Spin conditions in density-matrix bounds: IrO⁺, (12e, 9o)

The bond length is set to 1.74 Å. H is the Coulomb Hamiltonian of 12 electrons in the 9 natural orbitals of a CASSCF/def2-TZVP (core potential on Ir) solution, averaged equally over ⁵A₂ and ³B₁, with 6 inner orbitals (4 a₁, 1 b₁, 1 b₂) kept full. This finite model is defined by its integrals in double precision, and its lower bounds say nothing about the continuum.

Orbitals (C2v labels; main atomic weights):
1 (a₂): Ir 5dδ
2 (b₁): π; O 2p 52%, Ir 5d 47%
3 (a₁): σ; O 2p 65%, Ir 5d 32%
4 (b₂): π; O 2p 53%, Ir 5d 46%
5 (a₁): Ir 5d
6 (a₁): nonbonding; Ir 5d 49%, Ir 6s 37%
7 (b₁): π*; Ir 5d 52%, O 2p 47%
8 (b₂): π*; Ir 5d 54%, O 2p 46%
9 (a₁): σ*; Ir 6s 45%, Ir 5d 20%, non-valence 14%

The determinant Φ with occupations |222211110⟩ and unpaired spins up lies at −177.9485 hartree. E is H's lowest quintet eigenvalue, in millihartree (mEh) from there, and −E will be called the correlation energy. How much does each way of imposing the spin tighten the lower bound, and can the bounds order the quintet and the triplet of this H?

Energy bounds are rounded outwards (lower ones down, upper ones up). The gaps and percentages that follow come from the printed numbers.

⟨H⟩ is linear in the one- and two-electron density matrices (the moments), so its minimum under conditions that every state obeys is a lower bound, here certified in interval arithmetic. The minimizing moments are called the optimum. With annihilators a, occupations n = a†a and their total N, ⟨B†B⟩ ≥ 0 for any linear combination B of monomials aa (D), a†a† (Q) or a†a (G). For aaa (T1) or a†aa (T2), the three-electron terms cancel in ⟨B†B + BB†⟩ ≥ 0. T2′ is ⟨B†B + CC†⟩ ≥ 0, where C is of type a†aa and B adds single annihilators to it.

Full CI (260 ⁵A₂ functions) gives a state Ψ with the leading weights |222211110⟩ 0.880, |212111220⟩ 0.027, |211211211⟩ 0.015, |221111121⟩ 0.015, |222111120⟩ 0.012, |212211210⟩ 0.010 and occupations 1.995, 1.933, 1.923, 1.931, 1.005, 1.012, 1.065, 1.067, 0.068. Another quintet lies only about 1.3 mEh higher, so an optimum may resemble a mixture of states more than Ψ. Ψ proves E ≤ −130.679 and is numerically exact, so a lower bound's gap to that is its own slack. The lowest singlet (¹B₁, led by |222221100⟩ 0.788, |222021120⟩ 0.034) is at most −99.8, the lowest triplet (³B₁, led by |222221100⟩ 0.768, |122222010⟩ 0.057) is at most −120.171 and the lowest septet (⁷A₁, led by |122211111⟩ 0.763, |122111121⟩ 0.086) is at most 130.8.

With only ⟨X(N − 12)⟩ = 0, for X = 1 or a†a, every spin is admitted. ⟨X(S_z − 2)⟩ = 0 admits every S ≥ 2. ⟨S²⟩ = 6 on spin-averaged moments admits mixtures, such as 3/5 triplet and 2/5 septet (3/5×2 + 2/5×12 = 6). Those trial states give 3/5×(−120.171) + 2/5×130.8 ≈ −19.8, which is above E, so this mixture does no harm. One can also fix ⟨S²⟩ together with any S_z of the quintet. In the top component, S_z = 2, which is Ψ's and has 8 ↑ and 4 ↓ electrons, ⟨S₋S₊⟩ = 6 − 2×3 = 0, so ⟨XS₊⟩ = 0 as well.

Lower bounds on E, with gaps over the correlation energy (– was not run):
imposed | moments | DQG | DQG+T1 | DQG+T1+T2′ | seconds | ⟨S²⟩ at DQG
no spin | 498 | −166.1 (27%) | −161.3 (23%) | −137.85 (5.5%) | 0.3/0.7/5.4 | 3.85
S², averaged | 498 | −154.8 (18%) | −150.23 (15%) | −135.14 (3.4%) | 0.2/0.5/6.0 | 6.00
S_z = 2 alone | 1,279 | −139.97 (7.1%) | −136.71 (4.6%) | – | 23/6.7 | 6.01
S², S_z = 0 | 1,279 | −154.7 (18%) | −150.15 (15%) | – | 1.6/8.0 | 6.00
S², S_z = 1 | 1,279 | −151.7 (16%) | −147.80 (13%) | – | 1.7/7.3 | 6.00
S², S_z = 2, S₊ | 1,279 | −139.92 (7.1%) | −136.67 (4.6%) | −132.201 (1.2%) | 5.3/9.1/60 | 6.00

The top component closes 62% of the averaged DQG gap. In a true quintet, the projection theorem gives that component's n↑, n↓ = n/2 ± 1/3 ⟨s·S⟩ for an orbital with occupation n and spin s. At the DQG optima (uncertified):
orbital | n↑, n↓ in Ψ | top component | averaged n | averaged ⟨s·S⟩ | implied n↑, n↓
1 | 1.000, 0.995 | 1.000, 0.855 | 1.710 | 0.446 | 1.004, 0.706
2 | 0.999, 0.934 | 0.998, 0.921 | 1.913 | 0.098 | 0.989, 0.924
3 | 0.966, 0.957 | 0.963, 0.948 | 1.903 | 0.048 | 0.968, 0.936
4 | 0.999, 0.932 | 0.998, 0.920 | 1.911 | 0.100 | 0.989, 0.922
5 | 0.999, 0.006 | 0.999, 0.130 | 1.277 | 1.112 | 1.009, 0.268
6 | 0.997, 0.015 | 0.997, 0.039 | 1.080 | 1.404 | 1.008, 0.072
7 | 0.999, 0.066 | 0.998, 0.077 | 1.054 | 1.383 | 0.988, 0.066
8 | 0.999, 0.068 | 0.998, 0.079 | 1.052 | 1.381 | 0.986, 0.066
9 | 0.041, 0.027 | 0.049, 0.031 | 0.100 | 0.027 | 0.059, 0.041
No quintet has n₁↑ = 1.004, n₅↑ = 1.009 or n₆↑ = 1.008.

Even in the top component, the DQG optimum violates T1, for example on orbitals 1 [Ir 5dδ], 2, 4 [π], 5 [Ir 5d] and 8 [π*]. Take B₁ = a₄↓a₂↓a₁↓ and B₂ = a₈↓a₅↓a₄↓ (braces are anticommutators).
rounded mean of | Ψ | DQG
{B₁†, B₁} = n₁↓n₂↓n₄↓ + (1−n₁↓)(1−n₂↓)(1−n₄↓) = 1 − n₁↓ − n₂↓ − n₄↓ + n₁↓n₂↓ + n₁↓n₄↓ + n₂↓n₄↓ | 0.899 | 0.817
{B₂†, B₂} = n₄↓n₅↓n₈↓ + (1−n₄↓)(1−n₅↓)(1−n₈↓) | 0.004 | −0.001
{B₁†, B₂} = [n₄↓ + (1−n₄↓)]a†₁↓a†₂↓a₈↓a₅↓ = a†₁↓a†₂↓a₈↓a₅↓ | 0.040 | 0.087
The last column's −0.001 for B₂ is already impossible, and the cross term makes it worse. For B = B₁ − 6B₂, ⟨B†B + BB†⟩ = 0.817 − 36×0.001 − 12×0.087 = −0.263, against 0.563 in Ψ. Alone, this 2×2 block gains next to nothing.

There too, the DQG optimum violates T2, for example on orbitals 1 [Ir 5dδ], 2, 4 [π], 5 [Ir 5d] and 8 [π*]. Take B₁ = a†₅↓a₄↓a₁↓ and B₂ = a†₂↓a₈↓a₄↓.
rounded mean of | Ψ | DQG
{B₁†, B₁} = n₁↓n₄↓(1−n₅↓) + (1−n₁↓)(1−n₄↓)n₅↓ = n₅↓ + n₁↓n₄↓ − n₁↓n₅↓ − n₄↓n₅↓ | 0.929 | 0.844
{B₂†, B₂} = (1−n₂↓)n₄↓n₈↓ + n₂↓(1−n₄↓)(1−n₈↓) | 0.005 | 0.000
{B₁†, B₂} = −[n₄↓ + (1−n₄↓)]a†₁↓a†₂↓a₈↓a₅↓ = −a†₁↓a†₂↓a₈↓a₅↓ | −0.040 | −0.087
In the last column B₂ has a mean square of about zero, which by Cauchy–Schwarz leaves no room for such a cross term. For B = B₁ + 6B₂, ⟨B†B + BB†⟩ = 0.844 + 36×0.000 − 12×0.087 = −0.200, against 0.629 in Ψ. Alone, this 2×2 block gives E ≥ −139.82, closing 1.1% of the gap.

With averaged moments, the DQG optimum violates T1, for example on orbitals 3 [σ], 6 [nonbonding] and 9 [σ*]. For B = a₉↑a₆↓a₃↑, {B†, B} = n₃↑n₆↓n₉↑ + (1−n₃↑)(1−n₆↓)(1−n₉↑) = 1 − n₃↑ − n₆↓ − n₉↑ + n₃↑n₆↓ + n₃↑n₉↑ + n₆↓n₉↑ has the mean 0.002 in the averaged Ψ, but −0.009 in that optimum.

The triplet is bounded with averaged moments and ⟨S²⟩ = 2. With the top component's bounds and the two trial energies, that encloses its height above the quintet.
conditions | triplet ≥ | at least | at most
DQG | −161.9 | −161.9 − (−130.679) = −31.221 | −120.171 − (−139.92) = 19.749
DQG+T1 | −157.4 | −157.4 − (−130.679) = −26.721 | −120.171 − (−136.67) = 16.499
DQG+T1+T2′ | −131.37 | −131.37 − (−130.679) = −0.691 | −120.171 − (−132.201) = 12.030
No rung decides the order.